Quantum Max Cut on a graph with 8 vertices and 15 edges, with weights

On 8 qubits, hᵢⱼ = (1 − SWAPᵢⱼ)/2 projects on a singlet. Bound the top eigenvalue λ of Σ w hᵢⱼ over the 15 edges:
w = 3 on 1–2, 1–3, 2–3, 4–5
w = 2 on 2–4, 2–8, 3–4, 3–6, 5–6, 5–8, 6–7, 7–8
w = 1 on 1–7, 4–7, 6–8

Bounds are rounded outwards (lower ones down, upper ones up). Percentages come from the printed bounds, and the share of λ that the matching achieves is rounded down.

Any state's score bounds λ from below. A maximum cut, {1,4,6,8} | {2,3,5,7}, misses 2–3, 6–8, and scores 27/2 as a product state. Singlets on the matching 1–3, 2–8, 4–5, 6–7 leave 1/4 on the other edges, and score 10 + 21/4 = 15.25.

From above, a star of d edges has Σh ≤ (d+1)/2, so the positive parts of 2⟨h⟩ − 1 form a fractional matching. Its dual, yᵢ + yⱼ ≥ w with y = 5/2 on {5}, 3/2 on {1,2,3,7} and 1/2 on {4,6,8}, gives λ ≤ (31 + 10)/2 = 20.5.

Squares of Hermitian operators are nonnegative, and expand by h² = h and {hᵢⱼ, hᵢₖ} = (hᵢⱼ + hᵢₖ − hⱼₖ)/2. Images are under (2 3)(6 8).
  (7 − 3(h₁₂ + h₂₄) − h₂₃ − 4h₂₈)² = 49 − 21(h₁₂ + h₂₄) − 8h₂₃ − 26h₂₈ − 1.5(h₁₃ + h₃₄) − 4.5h₁₄ − 6(h₁₈ + h₄₈) − 2h₃₈, weight 30, 2 images
  (7 − 3(h₂₄ + h₃₄) − 4h₄₅ − h₄₇)² = 49 − 21(h₂₄ + h₃₄) − 26h₄₅ − 8h₄₇ − 4.5h₂₃ − 6(h₂₅ + h₃₅) − 1.5(h₂₇ + h₃₇) − 2h₅₇, weight 50
  (7 − 4h₄₅ − 3(h₅₆ + h₅₈))² = 49 − 28h₄₅ − 22.5(h₅₆ + h₅₈) − 6(h₄₆ + h₄₈) − 4.5h₆₈, weight 46
  (9 − 4(h₁₇ + h₆₇ + h₇₈) − 2h₄₇)² = 81 − 36(h₁₇ + h₆₇ + h₇₈) − 20h₄₇ − 4(h₁₄ + h₄₆ + h₄₈) − 8(h₁₆ + h₁₈ + h₆₈), weight 24
  (8 − 5h₂₈ − 3h₅₈ − h₆₈ − 4h₇₈)² = 64 − 35h₂₈ − 24h₅₈ − 9h₆₈ − 30h₇₈ − 7.5h₂₅ − 2.5h₂₆ − 10h₂₇ − 1.5h₅₆ − 6h₅₇ − 2h₆₇, weight 27, 2 images
  (3 − 2(h₁₂ + h₁₃ + h₂₃))² = 9 − 6(h₁₂ + h₁₃ + h₂₃), weight 319
The weighted sum is ≥ 0, with constant 2×30×49 + 50×49 + 46×49 + 24×81 + 2×27×64 + 319×9 = 15915. Dropping non-edges, each coefficient of −h should reach 863w:
  1–2, 1–3: 30×21 + 30×1.5 + 319×6 = 2589
  1–7: 24×36 = 864
  2–3: 2×30×8 + 50×4.5 + 319×6 = 2619
  2–4, 3–4: 30×21 + 30×1.5 + 50×21 = 1725, short by 1 each
  2–8, 3–6: 30×26 + 27×35 = 1725, short by 1 each
  4–5: 50×26 + 46×28 = 2588, short by 1
  4–7: 50×8 + 24×20 = 880
  5–6, 5–8: 46×22.5 + 27×1.5 + 27×24 = 1723.5, short by 2.5 each
  6–7, 7–8: 24×36 + 27×2 + 27×30 = 1728
  6–8: 46×4.5 + 24×8 + 2×27×9 = 885
Since h ≤ 1, λ ≤ (15915 + 10)/863 < 18.4531.

Diagonalization certifies 17.76203 ≤ λ ≤ 17.76204. Measured from the lower end, the stars are 15% off and these squares 3.9%. At level k of a hierarchy, a semidefinite program finds the best sum of squares of degree-k polynomials in Paulis or swaps:
  Pauli level 1 (18 moments): λ ≤ 25.0001, 41% off
  swap level 1 (132 moments): λ ≤ 17.8314, 0.39% off
  Pauli level 2 (132 moments): λ ≤ 17.7800, 0.10% off
  swap level 1 plus products of two edges (361 moments, 0.4 s): λ ≤ 17.76204, <0.001% off

Uncertified ⟨h⟩ at swap level 1 (in brackets, the top eigenstate), for one edge of each symmetry class: 0.69 (0.68) on 1–2, 0.54 (0.55) on 1–7, 0.07 (0.07) on 2–3, 0.59 (0.58) on 2–4, 0.68 (0.69) on 2–8, 0.74 (0.73) on 4–5, 0.48 (0.52) on 4–7, 0.61 (0.60) on 5–6, 0.67 (0.66) on 6–7, 0.07 (0.07) on 6–8. The relaxation puts 7.504 on the 21 pairs within {2…8}, where a total spin ≥ 1/2 allows (7 − 1)(7 + 3)/8 = 7.5. That constraint alone gives 17.8306, closing 1% of the gap.

Total spin 4 scores 0. For each lower total spin S, the top eigenvalue, and its bound from swap level 1 with ⟨hS²⟩ = S(S+1)⟨h⟩ imposed:
  S = 3, irrep [7,1], dimension 8 − 1 = 7: x/2 ≈ 6.908, where x⁴ − 33x³ + 378x² − 1768x + 2866 = 0; bound 6.997
  S = 2, irrep [6,2], dimension 28 − 8 = 20: 12.386; bound 12.563
  S = 1, irrep [5,3], dimension 56 − 28 = 28: 16.000; bound 16.178
  S = 0, irrep [4,4], dimension 70 − 56 = 14: 17.762; bound 17.824
Only S = 0 has a bound reaching λ.

By the printed squares alone, the matching achieves 15.25/18.4531 ≥ 82.6% of λ.